Moment hierarchy for a compass-type model on the kagome lattice with fully connected hexagons, K = (−1, −1, −1)

Spins 1/2 with Pauli matrices σ = (X, Y, Z) sit on the infinite kagome lattice with fully connected hexagons. Its 2D cell has three sites (A1 to A3), and A2(0,1) is A2 shifted by (0,1) cells. Each cell's 15 bonds form three symmetry classes:
class 1, K₁ = −1: x-bonds A1–A2, A1–A2(0,1), A1–A3, A1–A3(−1,1), A2–A3, A2–A3(−1,0) (making a connected net)
class 2, K₂ = −1: y-bonds A1–A2(1,0), A1–A2(−1,1), A1–A3(−1,0), A1–A3(0,1), A2–A3(0,−1), A2–A3(−1,1) (second neighbours, making separate nets)
class 3, K₃ = −1: z-bonds A1–A1(1,0), A2–A2(1,−1), A3–A3(0,1) (diameters of the hexagons, making chains)
H = Σ K σᵞᵢσᵞⱼ counts each bond once. Here γ is the bond's own axis. Bound the ground-state energy per site, e.

Bounds and proved ranges are rounded outwards (lower ends down, upper ends up). Gaps and percentages come from the printed numbers.

Let k₁, k₂, k₃ be the means of ⟨σᵞσᵞ⟩ over each class. Then e = −2k₁ − 2k₂ − k₃. Squares give a first bound. Products are symmetrized, so that anticommuting strings cancel, and a string outside H is bounded by ±1.
Call A1 site 0 and A2, A3, A2(0,1), A3(−1,1), A2(1,0), A3(−1,0), A3(0,1), A2(−1,1), A1(1,0), A1(−1,0) sites 1 to 10, with T₁ = X₀X₁+X₀X₂+X₀X₃+X₀X₄, T₂ = Y₀Y₅+Y₀Y₆+Y₀Y₇+Y₀Y₈ and T₃ = Z₀Z₉+Z₀Z₁₀. For V = −5.7 + T₁ + T₂ + 0.9 T₃,
  0 ≤ V² = 32.49 − 11.4 T₁ − 11.4 T₂ − 10.26 T₃ + T₁² + 2T₁T₂ + 1.8 T₁T₃ + T₂² + 1.8 T₂T₃ + 0.81 T₃².
On average T₁ = 4k₁, T₂ = 4k₂, T₃ = 2k₃, T₁² ≤ 12 + 4k₁, T₁T₂ = 0, T₁T₃ = 0, T₂² ≤ 12 + 4k₂, T₂T₃ = 0 and T₃² ≤ 4, so −41.6 k₁ − 41.6 k₂ − 20.52 k₃ ≥ −59.73.
Multiplying by 0.04808 gives e ≥ −2.87182 + R, with the remainder R = 0.00013 k₁ + 0.00013 k₂ − 0.0134 k₃ (rounded away from zero). Since k₁ ≥ −1, k₂ ≥ −1 and k₃ ≤ 1, R ≥ −0.01366. So e ≥ −2.8855.

Any state bounds e from above. These repeat a unit along the given cell vectors, perhaps with commuting or disjoint gates on top, so that interval arithmetic can evaluate them on the infinite lattice.
optimized unit | repeated by | e ≤
three unentangled spins | (1,0) (0,1) | −2 + 10⁻⁶
three spins with 15 commuting gates exp(−iθSᶻSᶻ), one a bond, in local axes | (1,0) (0,1) | −2.1988
one 15-site cluster | (2,−3) (1,1) | −2.1325
one 15-site cluster joined by three 4-site and one 3-site gate | (2,−3) (1,1) | −2.1803

The matrix ⟨P†Q⟩ over any list of operators is positive semidefinite in every state. A ground state averaged over symmetries keeps its energy, so entries can be equated under translations and 12 point operations, and many vanish or coincide by spin symmetries and time reversal. Optimizing over the remaining entries, or moments, is a semidefinite program, whose dual certificate is verified in interval arithmetic. The list is centred on A1, with 1 included, and reach is the sum of an operator's sites' distances from the centre, in bonds. For example, with A1, A2, A2(1,0), A1(1,0) as sites 0 to 3, the matrix's real part includes
P \ Q | X₀ | X₁ | iY₀Z₃ | iZ₀Y₂
X₀ | 1 | k₁ | −k₃ | k₂
X₁ | k₁ | 1 | 0 | 0
iY₀Z₃ | −k₃ | 0 | 1 | 0
iZ₀Y₂ | k₂ | 0 | 0 | 1

rung | operators added (how many) | moments | e ≥ | relative gap to −2.1988 | uncertified k₁, k₂, k₃ | seconds
1 | X, Y, Z to reach 1 (33); H's own bond strings to reach 1 (10) | 27 | −2.7165 | 24% | 0.60, 0.60, 0.31 | <0.1
2 | X, Y, Z to reach 3 (267); H's own bond strings to reach 2 (32) | 261 | −2.7165 | 24% | 0.60, 0.60, 0.31 | 0.2
3 | other Pauli strings on bonds to reach 2 (256) | 1308 | −2.3116 | 5.1% | 0.54, 0.53, 0.17 | 2
4 | X, Y, Z to reach 5 (717); H's own bond strings to reach 6 (374) | 3735 | −2.2975 | 4.5% | 0.52, 0.55, 0.16 | 40

Starting from rung 3's −2.3116, each group of operators is either dropped or extended by one shell, and the extensions' gains were used to choose rung 4:
operators | e ≥ if dropped | next reach (how many) | moments | e ≥ if extended
X, Y, Z | −2.5090 | 4 (465) | 1446 | −2.3020
H's own bond strings | −2.3116 | 3 (78) | 1663 | −2.3116
other Pauli strings on bonds | −2.7165 | not run | – | –
Dropping other Pauli strings on bonds costs most, 0.4049 or 359% of that rung's gap. Of the extensions that were run, that of X, Y, Z gains most, 0.0096 or 8.5% of that rung's gap.

Rung 4 raises the −2.8855 worked out above to −2.2975, with a separate certificate that isn't printed. So −2.2975 ≤ e ≤ −2.1988, which is 0.1988 to 0.2975 below the unentangled state's −2. Minimizing and maximizing a mean under rung 3 and e ≤ −2.1988 bounds it too.
symmetry-averaged mean | rung 4, uncertified | best trial state | proved range
k₁ | 0.521 | 0.145 | 0.082 to 0.958
k₂ | 0.546 | 0.898 | 0.084 to 0.958
k₃ | 0.163 | 0.113 | −0.030 to 0.403

At other values of K₃, rung 3 and a state with commuting gates, its repeating unit and angles chosen afresh for each row, give these bounds, beside the rung's uncertified means:
K₃ | e ≥ | e ≤ | relative gap | k₁ | k₂ | k₃
−1.75 | −2.5033 | −2.2254 | 12% | 0.44 | 0.49 | 0.36
−1.5 | −2.4229 | −2.1795 | 11% | 0.49 | 0.51 | 0.28
−1.25 | −2.3601 | −2.2306 | 5.8% | 0.52 | 0.53 | 0.22
−0.75 | −2.2754 | −2.1715 | 4.8% | 0.56 | 0.54 | 0.12
−0.5 | −2.2504 | −2.1535 | 4.5% | 0.57 | 0.54 | 0.08
0 | −2.2309 | −2.1427 | 4.1% | 0.58 | 0.54 | 0.00